Temple's bound for H₆⁵⁺ as a piece of the triangular lattice

Nuclei 1–6, each of charge 1, are fixed in the xy plane at (0,0), (2,0), (3,1), (4,2), (6,2) and (8,2), with x in units of 0.75 and y in units of 0.75√3. An electron in ℝ³, at distances r₁, …, r₆ from them, has H = −½Δ − 1/r₁ − … − 1/r₆ in atomic units. We enclose its ground energy E from a trial function's mean ⟨H⟩ and variance σ².

Bounds are rounded outwards (lower ones down, upper ones up), and gaps come from the printed numbers. Each basis's ⟨H⟩ and Eckart's numerator are rounded up, and ρ and Eckart's denominator down.

The point group is Cs, and no two sites are equivalent. The distances, which the sums use unrounded, are
site | to 1 | to 2 | to 3 | to 4 | to 5 | to 6 | others' charge/distance, summed | ⟨H⟩ in its 1s orbital
1 | 0 | 1.5 | 2.60 | 3.97 | 5.20 | 6.54 | 1.65 | −2.06
2 | 1.5 | 0 | 1.5 | 3 | 3.97 | 5.20 | 2.11 | −2.44
3 | 2.60 | 1.5 | 0 | 1.5 | 2.60 | 3.97 | 2.36 | −2.67
4 | 3.97 | 3 | 1.5 | 0 | 1.5 | 3 | 2.25 | −2.58
5 | 5.20 | 3.97 | 2.60 | 1.5 | 0 | 1.5 | 2.16 | −2.49
6 | 6.54 | 5.20 | 3.97 | 3 | 1.5 | 0 | 1.60 | −2.01

The ground state has no node, so the group leaves it unchanged, and all trial functions below are invariant too. If ρ is at most the next level of that symmetry, then ⟨(H−E)(H−ρ)⟩ ≥ 0, so E ≥ ⟨H⟩ − σ²/(ρ − ⟨H⟩) once ⟨H⟩ < ρ. Birman–Schwinger with N Sturmian shells on each of the 6 sites and a bounded tail certifies these floors under the first three such levels:
N | lowest | second | third | time
2 | −3.93 | −3.83 | −3.70 | 50 ms
4 | −3.07 | −2.84 | −2.57 | 70 ms
6 | −2.95 | −2.65 | −2.33 | 0.2 s
8 | −2.93 | −2.61 | −2.28 | 0.7 s
10 | −2.918 | −2.600 | −2.256 | 3.7 s
So take ρ = −2.6.

As a first trial function u, add up
e^(−1.5r₁²);
−e^(−0.2r₂²) + 5e^(−1.5r₂²);
4e^(−0.2r₃²) + 10e^(−1.5r₃²);
9e^(−1.5r₄²);
2e^(−0.2r₅²) + 5e^(−1.5r₅²);
−e^(−0.2r₆²) + e^(−1.5r₆²).
With T = −½Δ and V = T − H, normalized u has ⟨T⟩ = 0.716, ⟨V⟩ = 3.554, ‖Tu‖² = 1.672, 2⟨Tu,Vu⟩ = 7.172 and ⟨V²⟩ = 14.298. So ⟨H⟩ is in [−2.839, −2.838] and σ² = ‖Hu‖² − ⟨H⟩² ≈ 1.672 − 7.172 + 14.298 − 8.056, from unrounded integrals, is at most 0.743, which gives E ≥ −2.839 − 0.743/0.238 ≥ −5.97.

Now give each site Gaussians with exponents 0.04×2.5ʲ, j = 0–31 for s, 1–10 for p, 1–6 for d and 2–4 for f, and keep their combinations of that symmetry; the interval integrals take 24 s. Temple uses the Ritz vector, and Lehmann's bound is Temple's maximized over the basis, which grows in j or in angular momentum, whichever gives the smaller σ². The split is the percentage of σ² within 0.1 of a site, from 0.1 to 1, and beyond 1 (uncertified).
basis | size | ⟨H⟩ | σ² ≤ | split | Temple | Lehmann | its gap/(−E)
s, j≤3 | 24 | −2.848 | 0.661 | 40/52/8 | −5.52 | −5.36 | 86%
s, j≤6 | 42 | −2.902 | 0.341 | 81/17/2 | −4.04 | −3.94 | 36%
s, j≤10 | 66 | −2.903 | 0.0882 | 66/25/9 | −3.20 | −3.19 | 9.9%
s, j≤15 | 96 | −2.903 | 0.0368 | 18/60/22 | −3.03 | −3.02 | 4.0%
sp, j≤15 | 216 | −2.9116 | 0.00980 | 64/27/9 | −2.944 | −2.941 | 1.0%
sp, j≤20 | 246 | −2.9116 | 0.00428 | 17/61/22 | −2.926 | −2.924 | 0.43%
spd, j≤20 | 354 | −2.91207 | 0.000691 | 89/7/4 | −2.9143 | −2.9143 | 0.077%
spd, j≤25 | 384 | −2.912078 | 0.000141 | 49/32/19 | −2.91253 | −2.91249 | 0.014%
spd, j≤31 | 420 | −2.912078 | 8.13×10⁻⁵ | 11/56/33 | −2.91234 | −2.91230 | 0.0076%
spdf, j≤31 | 492 | −2.912081 | 4.02×10⁻⁵ | 16/60/24 | −2.91221 | −2.91220 | 0.0041%
In the last row Temple's bound is 4.02×10⁻⁵/0.312 ≈ 0.00013 under ⟨H⟩, and beats the Sturmian floor −2.918.

Raising the top exponent from 3.6×10⁶ to 3.6×10⁸ divides σ² by 4.9 and lifts Temple's bound by 0.0018, while the unrounded ⟨H⟩ moves by less than 10⁻⁹. A missing cusp costs variance in proportion to (charge × ψ)² at the site. The best ψ has |ψ| = 0.086 at {1}, |ψ| = 0.27 at {2}, |ψ| = 0.53 at {3}, |ψ| = 0.46 at {4}, |ψ| = 0.28 at {5} and |ψ| = 0.068 at {6}, which, counting every site, predicts shares of 1%, 11%, 43%, 32%, 12% and 1%; within 0.1 of the sites, the row spd, j≤20 has 1%, 11%, 43%, 32%, 12% and 1%.

Leaving out some of the 492 functions moves the two unrounded bounds as follows:
left out | ⟨H⟩ rises by | Lehmann falls by
j>10 | 5.7×10⁻⁶ | 0.18
exponents up to 0.1 | 2.3×10⁻⁶ | 2.5×10⁻⁵
p | 0.00034 | 0.013
d | 0.00035 | 0.0079
f | 3.1×10⁻⁶ | 0.00011
those on {1} | 0.00050 | 0.0015
those on {2} | 0.0041 | 0.0044
those on {3} | 0.018 | 0.066
those on {4} | 0.011 | 0.035
those on {5} | 0.0050 | 0.0047
those on {6} | 0.00027 | 0.0013

The second level's floor from N = 2, −3.83, is under E itself and can't serve as ρ. With ρ = −2.84 from N = 4, Temple's last gap would be 0.00056 in place of 0.00013. Lehmann's method with two levels under ρ = −2.26 gives E ≥ −2.91214. Its floor for the second level of this symmetry, with the second Ritz value, puts that level in [−2.589792, −2.589700], which is [0.32228, 0.32244] above E. By Eckart's inequality, at most (⟨H⟩ − E)/(ρ − E) ≤ 5.9×10⁻⁵/0.312 ≤ 0.00019 of the last Ritz vector's squared norm lies outside the true state. Altogether −2.91214 ≤ E ≤ −2.912081.